Ground-state phase diagram of the 4-state Potts model on the square lattice

The infinite square lattice consists of the integer points (x, y), with metric R² = x² + y². Each site has one of 4 colours s, and H = Σ J δ(sᵢ, sⱼ), counting each pair once, with couplings labelled by symmetry class.

class | R² | example | pairs per site
1 | 1 | (0,0) to (1,0) | 2
2 | 2 | (0,0) to (1,1) | 2
5 | 8 | (0,0) to (2,2) | 2

Bound the ground-state energy per site, E₀, for all real J₁, J₂ and J₅.

With spatial averages P = ⟨δ(sᵢ, sⱼ)⟩, the energy per site is E = 2J₁P₁ + 2J₂P₂ + 2J₅P₅. An inequality that holds in every state of a small cluster can be averaged over all the cluster's symmetry images. That makes it a linear constraint on these moments in any configuration, periodic or not. Below, a, b, c, … are the values on a cluster's sites, in order, and brackets give the classes of their pairs.

On the right triangle a (0,0), b (1,0), c (0,1) [ab, ac in class 1; bc in 2], weights −1, 1, 1 give ⟨Σ N²⟩ = 3 − 4P₁ + 2P₂ ≥ 1, or L₁ = 1 − 2P₁ + P₂ ≥ 0. Here N is the total weight of the sites of one colour, and 4 integers with a given sum have the least Σ N² when as equal as possible.
On the straight row a (0,0), b (1,1), c (2,2) [ab, bc in 2; ac in 5], weights 1, −1, 1 give ⟨Σ N²⟩ = 3 − 4P₂ + 2P₅ ≥ 1, or L₂ = 1 − 2P₂ + P₅ ≥ 0.

These, with the obvious P₁ ≥ 0, P₂ ≥ 0, P₅ ≥ 0 and 1 − P₅ ≥ 0, enclose a polytope with 8 vertices. As E is linear, its least value at a vertex bounds E₀ from below.

vertex | k with Lₖ = 0 | P₁ | P₂ | P₅ | E
I | 1, 2 | 1 | 1 | 1 | 2J₁ + 2J₂ + 2J₅
II | 1 | 1/2 | 0 | 1 | J₁ + 2J₅
III | 2 | 0 | 1 | 1 | 2J₂ + 2J₅
IV | 1 | 1/2 | 0 | 0 | J₁
V | 1, 2 | 3/4 | 1/2 | 0 | (3J₁ + 2J₂)/2
VI | – | 0 | 0 | 1 | 2J₅
VII | – | 0 | 0 | 0 | 0
VIII | 2 | 0 | 1/2 | 0 | J₂

Periodic structures realize these:
I: colour 1 everywhere.
II: colour 1 where y ≡ 0 mod 2; otherwise colour 2 (2-site cell).
III: colour 1 where x + y ≡ 0 mod 2; otherwise colour 2 (2-site √2×√2 cell).
IV: colour 1 where y ≡ 0 mod 3; colour 2 for 2; otherwise colour 3 (3-site cell).
V: colour 1 where y ≡ 0, 1 mod 4; otherwise colour 2 (4-site cell).
VI: colour 1 at (0,0); colour 2 at (1,0); colour 3 at (1,1); otherwise colour 4, with periods (2,0), (0,2) (4-site 2×2 cell).
VII: colour 1 where 2x + y ≡ 0 mod 4; colour 2 for 2; colour 3 for 3; otherwise colour 4 (4-site cell).
VIII: colour 1 where 3x + 2y ≡ 0, 1 mod 6; colour 2 for 2, 3; otherwise colour 3 (6-site cell).

As all 8 are realized, the bound is always exact. A realized vertex is a ground state wherever no adjacent vertex (in brackets) is lower, for example:
II: J₁ + 2J₂ ≥ 0 (I), J₅ ≤ 0 (IV), J₁ ≤ 0 (VI).
III: J₁ ≥ 0 (I), J₂ ≤ 0 (VI), J₂ + 2J₅ ≤ 0 (VIII).
IV: J₅ ≥ 0 (II), J₁ + 2J₂ ≥ 0 (V), J₁ ≤ 0 (VII).
V: J₁ + 2J₂ + 4J₅ ≥ 0 (I), J₁ + 2J₂ ≤ 0 (IV), J₁ ≤ 0 (VIII).
VI: J₁ ≥ 0 (II), J₂ ≥ 0 (III), J₅ ≤ 0 (VII).
VII: J₁ ≥ 0 (IV), J₅ ≥ 0 (VI), J₂ ≥ 0 (VIII).
VIII: J₂ + 2J₅ ≥ 0 (III), J₁ ≥ 0 (V), J₂ ≤ 0 (VII).

The last table starts from the box in which each moment has its own range, and admits the Lₖ by cluster size. It counts the region's vertices and those that a structure realizes. The searches whose results were kept took under 0.01 s, with candidate clusters and inequalities already listed.

inequalities | vertices | realized | relative volume
none | 8 | 4 | 1.92
up to 3 sites | 8 | 8 | 1.00